Width of the first band of the optical superlattice 0.8 cos 2x + 0.5 cos 4x + 0.6 cos 6x

An atom on the infinite line has H = −d²/dx² + V with V = 0.8 cos 2x + 0.5 cos 4x + 0.6 cos 6x, of period π, in recoil units. Bound the width of band 1, counting the lowest as 1.

Bounds are rounded outwards (lower ones down, upper ones up). Percentages, and bounds on the width for this V, come from the printed numbers.

V is even, so by Floquet theory gap n lies between the levels aₙ and bₙ that grow out of cos nx and sin nx. Band 1 runs from a₀ to min(a₁, b₁), and bounding all three as below shows that these are a₀ and b₁. Subdividing the period proves V ≥ v = −0.901, against −1.9 from the amplitudes alone.

a₀ is the lowest level among 1, cos 2x, cos 4x, …, where
V × 1 = 0.8 cos 2x + 0.5 cos 4x + 0.6 cos 6x
V cos 2x = 0.4 + 0.25 cos 2x + 0.7 cos 4x + 0.25 cos 6x + 0.3 cos 8x
V cos 4x = 0.25 + 0.7 cos 2x + 0.4 cos 6x + 0.25 cos 8x + 0.3 cos 10x
Twice the mean of f(H − E)g, for f and g up to cos 4x, is the matrix

  [−2E, 0.8, 0.5]
  [0.8, 4.25 − E, 0.7]
  [0.5, 0.7, 16 − E]

At E = −0.0782 its pivots in Gaussian elimination (exact in sign) are 0.156, 0.236 and −0.133. As one is negative, min–max gives a₀ < −0.0782. On the omitted waves H − E ≥ q² + v − E, where q ≥ 6 is the wave number. So the Schur complement is at least the matrix minus Σ uuᵀ/(q² + v − E), with u each wave's column of couplings. For the lower bound take E = −0.0825:

omitted | u | denominator
cos 6x | (0.6, 0.25, 0.4) | 36 − 0.901 + 0.0825 = 35.1815
cos 8x | (0, 0.3, 0.25) | 64 − 0.901 + 0.0825 = 63.1815
cos 10x | (0, 0, 0.3) | 100 − 0.901 + 0.0825 = 99.1815

The entries that change are
(1, 1): 0.165 − 0.36/35.1815 ≈ 0.154767
(1, 2): 0.8 − 0.15/35.1815 ≈ 0.795736
(1, 3): 0.5 − 0.24/35.1815 ≈ 0.493178
(2, 2): 4.3325 − 0.0625/35.1815 − 0.09/63.1815 ≈ 4.329299
(2, 3): 0.7 − 0.1/35.1815 − 0.075/63.1815 ≈ 0.695971
(3, 3): 16.0825 − 0.16/35.1815 − 0.0625/63.1815 − 0.09/99.1815 ≈ 16.076056

The pivots become 0.155, 0.238 and 0.285. As none is negative, a₀ ≥ −0.0825.

b₁ is the lowest level among sin x, sin 3x, sin 5x, …, where
V sin x = −0.4 sin x + 0.15 sin 3x − 0.05 sin 5x + 0.3 sin 7x
V sin 3x = 0.15 sin x − 0.3 sin 3x + 0.4 sin 5x + 0.25 sin 7x + 0.3 sin 9x
V sin 5x = −0.05 sin x + 0.4 sin 3x + 0.4 sin 7x + 0.25 sin 9x + 0.3 sin 11x
Up to sin 5x the matrix is

  [0.6 − E, 0.15, −0.05]
  [0.15, 8.7 − E, 0.4]
  [−0.05, 0.4, 25 − E]

At E = 0.5971 its pivots are 0.00290, 0.344 and −2.36. As one is negative, b₁ < 0.5971. For the lower bound take E = 0.5952:

omitted | u | denominator
sin 7x | (0.3, 0.25, 0.4) | 49 − 0.901 − 0.5952 = 47.5038
sin 9x | (0, 0.3, 0.25) | 81 − 0.901 − 0.5952 = 79.5038
sin 11x | (0, 0, 0.3) | 121 − 0.901 − 0.5952 = 119.5038

The entries that change are
(1, 1): 0.0048 − 0.09/47.5038 ≈ 0.0029054
(1, 2): 0.15 − 0.075/47.5038 ≈ 0.1484212
(1, 3): −0.05 − 0.12/47.5038 ≈ −0.0525261
(2, 2): 8.1048 − 0.0625/47.5038 − 0.09/79.5038 ≈ 8.1023523
(2, 3): 0.4 − 0.1/47.5038 − 0.075/79.5038 ≈ 0.3969516
(3, 3): 24.4048 − 0.16/47.5038 − 0.0625/79.5038 − 0.09/119.5038 ≈ 24.3998926

The pivots become 0.00291, 0.520 and 5.22. As none is negative, b₁ ≥ 0.5952.

So 0.6734 ≤ b₁ − a₀ ≤ 0.6796. With other numbers of waves in each sector:

waves | a₀ | b₁ | uncertainty/width | time
1 | [−0.12, 0.01] | [0.5950, 0.6001] | 20% | 2 ms
2 | [−0.0829, −0.0740] | [0.5952, 0.5973] | 1.6% | 2 ms
3 | [−0.0825, −0.0782] | [0.5952, 0.5971] | 0.91% | 2 ms
4 | [−0.082328, −0.082293] | [0.59527391, 0.59527463] | 0.0053% | 2 ms
5 | [−0.08232708, −0.08232648] | [0.59527392, 0.59527396] | 9.4×10⁻⁵% | 2 ms

The width therefore lies in [0.67760040, 0.67760104], about 68% of the free value 1 − 0. Against b₁ ≈ 0.5952739, the upper bound from three waves, 0.5970881, is 0.0018142 too high and the lower one, 0.5952399, is 0.0000340 too low. Using the smallest denominator throughout would leave it 0.0000342 too low. Aronszajn's projection of V − v on the same waves leaves it 0.0000191 too low.

A band's Wannier function is centred on x = 0 if its two edges have the same parity, and on π/2 otherwise (Kohn, Zak). Certified with up to 24 waves, and rounded outwards:

band | bottom | top | centre
1 | a₀ ≥ −0.09 | b₁ ≤ 0.60 | π/2
2 | a₁ ≥ 1.33 | b₂ ≤ 3.75 | π/2
3 | a₂ ≥ 4.27 | b₃ ≤ 8.70 | π/2

Changing one amplitude:

amplitude of cos 6x | width of band 1
−0.6 | [0.670, 0.671]
0 | [0.674, 0.675]
0.3 | [0.676, 0.677]
0.6 | [0.677, 0.678]
1.2 | [0.679, 0.680]
1.8 | [0.680, 0.681]